Casimir bounds for Mn₁₂ as a tube of 4 stacked triangles

All 12 sites are Mn²⁺ (s = 5/2). H = Σ J Sᵢ·Sⱼ over 21 bonds (model values, cm⁻¹):
J = 1 on 1–2, 1–3, 1–4, 2–3, 2–5, 3–6, 4–5, 4–6, 4–7, 5–6, 5–8, 6–9, 7–8, 7–9, 7–10, 8–9, 8–11, 9–12, 10–11, 10–12, 11–12
Bound E₀, the lowest of its 2.2×10⁹ energies, by splitting H into solvable pieces.

Bounds, including those in the coupled state's steps, are rounded outwards (lower ones down, upper ones up). Gaps, the slack and its shares come from the printed numbers.

If H is a sum of pieces, E₀ is at least the sum of their lowest eigenvalues. S(A) sums the spins on the sites A, so S(A)² = Σ s(s+1) + 2Σ Sᵢ·Sⱼ. Two such spins of sizes a and b, coupled to c (written a ⊗ b → c), have S(A)·S(B) = [c(c+1) − a(a+1) − b(b+1)]/2. Images are under the 12 symmetries generated by (1 2)(4 5)(7 8)(10 11), (2 3)(5 6)(8 9)(11 12) and (1 10)(2 11)(3 12)(4 7)(5 8)(6 9).

Minimizing each bond, E₀ ≥ −21×(5/2)×(5/2 + 1) = −183.75. That would need S₄·S(1,5,6,7) = −4×8.75 = −35, below its minimum −27.5.

A star is a site with some of its neighbours. A linear program shares the couplings among stars:
  0.5 S₄·S(1,5,6,7) ≥ −0.5×(5/2)×(10 + 1) = −13.75 [6 images]
  0.5 S₁·S(2,3,4) ≥ −0.5×(5/2)×(15/2 + 1) = −10.625 [6 images]
Pairs in several pieces get their full J: 2×0.5 = 1 on 1–2, 1–4, 4–5, 4–7 (and pairs equivalent by symmetry). So E₀ ≥ −6×13.75 − 6×10.625 = −146.25. No weights do better: ⟨Sᵢ·Sⱼ⟩ = −7.5 on 1–2, 1–3, 2–3, 4–5, 4–6, 5–6, 7–8, 7–9, 8–9, 10–11, 10–12, 11–12; −6.25 on 1–4, 2–5, 3–6, 4–7, 5–8, 6–9, 7–10, 8–11, 9–12 obeys all such inequalities at this energy. But it makes S(1,2,3)² = 26.25 + 2×(−3×7.5) = −18.75, below its minimum 0.75.

Adding triangles:
  0.5 S(1,2,3)² ≥ 0.5×(1/2)×(3/2) = 0.375; likewise S(10,11,12)²
  0.5 S₄·S(1,7) ≥ −0.5×(5/2)×(5 + 1) = −7.5; likewise S₅·S(2,8), S₆·S(3,9), S₇·S(4,10), S₈·S(5,11) and S₉·S(6,12)
  0.5 S(4,5,6)² ≥ 0.5×(1/2)×(3/2) = 0.375; likewise S(7,8,9)²
  0.5 S₁·S₄ ≥ −0.5×(5/2)×(5/2 + 1) = −4.375; likewise S₂·S₅, S₃·S₆, S₇·S₁₀, S₈·S₁₁ and S₉·S₁₂
Pairs in several pieces get their full J: 2×0.5 = 1 on 1–4, 4–7 (and pairs equivalent by symmetry). Subtract the squares' s(s+1) terms, 6×8.75 = 52.5. So E₀ ≥ 2×0.375 − 6×7.5 + 2×0.375 − 6×4.375 − 52.5 = −122.25. Bicliques such as S(1,5)·S(2,4) gain nothing.

S(A)², S(B)² and S(A)·S(B) commute, so mixed pieces are solvable too, bonded or not:
  −(12/125) S(1,2,3)·S(4,5,6) + (21/500) S(1,2,3)² + (9/200) S(4,5,6)² is least at 1/2 ⊗ 1/2 → 1: −(12/125)×(1/4) + (21/500)×(3/4) + (9/200)×(3/4) = 33/800 [2 images]
  −(27/500) S(1,4)·S(7,8,9) + (27/1000) S(1,4)² + (1/50) S(7,8,9)² is least at 0 ⊗ 1/2 → 1/2: −(27/500)×0 + (27/1000)×0 + (1/50)×(3/4) = 3/200 [6 images]
  (223/500) S₄·S(1,5,6,7) + (69/1000) S(1,5,6,7)² is least at 5/2 ⊗ 8 → 11/2: (223/500)×(−45/2) + (69/1000)×72 = −5067/1000 [6 images]
  −(21/250) S₄·S(2,3,5,8) + (27/1000) S(2,3,5,8)² is least at 5/2 ⊗ 3 → 11/2: −(21/250)×(15/2) + (27/1000)×12 = −153/500 [12 images]
  (46/125) S₁·S(2,3,4) + (9/125) S(2,3,4)² is least at 5/2 ⊗ 11/2 → 3: (46/125)×(−65/4) + (9/125)×(143/4) = −1703/500 [6 images]
  −(9/125) S(1,4)·S(2,5) + (3/100) S(1,4)² + (3/100) S(2,5)² is least at 5 ⊗ 5 → 10: −(9/125)×25 + (3/100)×30 + (3/100)×30 = 0 [6 images]
  −(24/125) S₁·S₇ ≥ −(24/125)×(5/2)×(5/2) = −6/5; likewise S₂·S₈, S₃·S₉, S₄·S₁₀, S₅·S₁₁ and S₆·S₁₂
Pairs in several pieces get their full J: 2×46/125 + 18/125 + 21/250 + 2×27/500 − 9/125 = 1 on 1–2; 223/500 + 46/125 + 2×3/50 + 3×27/500 − 12/125 = 1 on 1–4; 18/125 + 69/500 + 27/500 − 9/125 − 2×21/250 − 12/125 = 0 on 1–5; 69/500 + 2×27/500 − 27/500 − 24/125 = 0 on 1–7; 27/500 − 27/500 = 0 on 1–8; 2×223/500 + 69/500 + 9/100 + 3×1/25 − 9/125 − 2×21/250 = 1 on 4–5; 2×223/500 + 4×27/500 − 2×27/500 = 1 on 4–7; 2×69/500 − 2×27/500 − 2×21/250 = 0 on 4–8 (and pairs equivalent by symmetry). Subtract the squares' s(s+1) terms, (3087/500)×(35/4) = 21609/400. So E₀ ≥ 2×33/800 + 6×3/200 − 6×5067/1000 − 12×153/500 − 6×1703/500 − 6×6/5 − 21609/400 = −2889/25.

Any state's mean energy bounds E₀ from above. A collinear state with 2, 3, 4, 8, 9, 10 down frustrates 2–3, 5–6, 8–9, 11–12 and gives −17×6.25 + 4×6.25 = −81.25. In a coupled state Sᵢ acts as gᵢS(A) (projection theorem), with g = 1 at first. Joining A to B adds the energy K times the product S(A)·S(B), where K = Σ J gᵢgⱼ over the bonds between them:
  Align S(1,5) to 5: g = 1/2.
  Align S(4,8) to 5: g = 1/2.
  Align S(6,12) to 5: g = 1/2.
  Align S(7,11) to 5: g = 1/2.
  S(7,11) with S₁₀, 5 ⊗ 5/2 → 5/2: product (8.75 − 30 − 8.75)/2 = −15, K = 2×1×(1/2) = 1, energy −15; g scales by (30 − 15)/8.75 = 12/7 and −5/7.
  S(6,12) with S₉, 5 ⊗ 5/2 → 5/2: product (8.75 − 30 − 8.75)/2 = −15, K = 2×1×(1/2) = 1, energy −15; g scales by (30 − 15)/8.75 = 12/7 and −5/7.
  S₂ with S(6,9,12), 5/2 ⊗ 5/2 → 5: product (30 − 8.75 − 8.75)/2 = 6.25, K = 0, energy 0; g scales by 1/2 and 1/2.
  S(2,6,9,12) with S₃, 5 ⊗ 5/2 → 5/2: product (8.75 − 30 − 8.75)/2 = −15, K = 1×(1/2) + 1×(3/7) = 13/14, energy −195/14; g scales by (30 − 15)/8.75 = 12/7 and −5/7.
  S(1,5) with S(2,3,6,9,12), 5 ⊗ 5/2 → 5/2: product (8.75 − 30 − 8.75)/2 = −15, K = 2×1×(1/2)×(6/7) + 1×(−5/7)×(1/2) + 1×(1/2)×(36/49) = 85/98, energy −1275/98; g scales by (30 − 15)/8.75 = 12/7 and −5/7.
  S(1,2,3,5,6,9,12) with S(7,10,11), 5/2 ⊗ 5/2 → 5: product (30 − 8.75 − 8.75)/2 = 6.25, K = 1×(150/343)×(6/7) + 1×(−5/7)×(−180/343) + 1×(−180/343)×(6/7) = 720/2401, energy 4500/2401; g scales by 1/2 and 1/2.
  S(1,2,3,5,6,7,9,10,11,12) with S(4,8), 5 ⊗ 5 → 0: product (0 − 30 − 30)/2 = −30, K = 6×1×(3/7)×(1/2) + 1×(−90/343)×(1/2) + 1×(75/343)×(1/2) = 867/686, energy < −37.91545.
So E₀ ≤ −2×15 − 195/14 − 1275/98 + 4500/2401 − 37.91545 < −92.98, with S = 0.

method | certified E₀ | relative gap to −106.50
21 bonds | ≥ −183.75 | 73%
+ 90 stars | ≥ −146.25 | 37%
+ 4 triangles | ≥ −122.25 | 15%
+ 9 bicliques | ≥ −122.25 | 15%
44 pieces as above | ≥ −115.56 | 8.5%
best mixed pieces found on pairs, ≤ 6 connected sites, stars or bicliques (<0.1 s) | ≥ −115.53 | 8.5%
SDP, ⟨O†O⟩ ≥ 0 for O linear in the spins (10 moments, <0.1 s) | ≥ −131.26 | 23%
SDP, O quadratic (232 moments, 0.3 s) | ≥ −108.41 | 1.8%
collinear | ≤ −81.25 | 24%
coupled | ≤ −92.98 | 13%
matrix-product state (80 multiplets kept, S = 0, 3 s) | ≤ −106.50 | 0

Uncertified ⟨Sᵢ·Sⱼ⟩, averaged over images, in the matrix-product state (coupled state in brackets): −3.76 (−2.76) on 1–2, −7.16 (−6.79) on 1–4, −3.46 (−2.56) on 4–5, −6.75 (−6.79) on 4–7. The last split's slack, −106.5 + 115.56 = 9.06, divides among its pieces by how far their means in that state (from unrounded correlations) exceed their minima:
piece | mean | minimum | share with images
−0.084 S₄·S(2,3,5,8) + 0.027 S(2,3,5,8)² | −0.168 | −0.306 | 18%
−0.072 S(1,4)·S(2,5) + 0.03 S(1,4)² + 0.03 S(2,5)² | 0.265 | 0 | 18%
0.368 S₁·S(2,3,4) + 0.072 S(2,3,4)² | −3.16 | −3.406 | 16%
−0.054 S(1,4)·S(7,8,9) + 0.027 S(1,4)² + 0.02 S(7,8,9)² | 0.24 | 0.015 | 15%
−0.096 S(1,2,3)·S(4,5,6) + 0.042 S(1,2,3)² + 0.045 S(4,5,6)² | 0.69 | 33/800 | 14%
0.446 S₄·S(1,5,6,7) + 0.069 S(1,5,6,7)² | −4.89 | −5.067 | 12%
−0.192 S₁·S₇ | −1.10 | −1.2 | 7%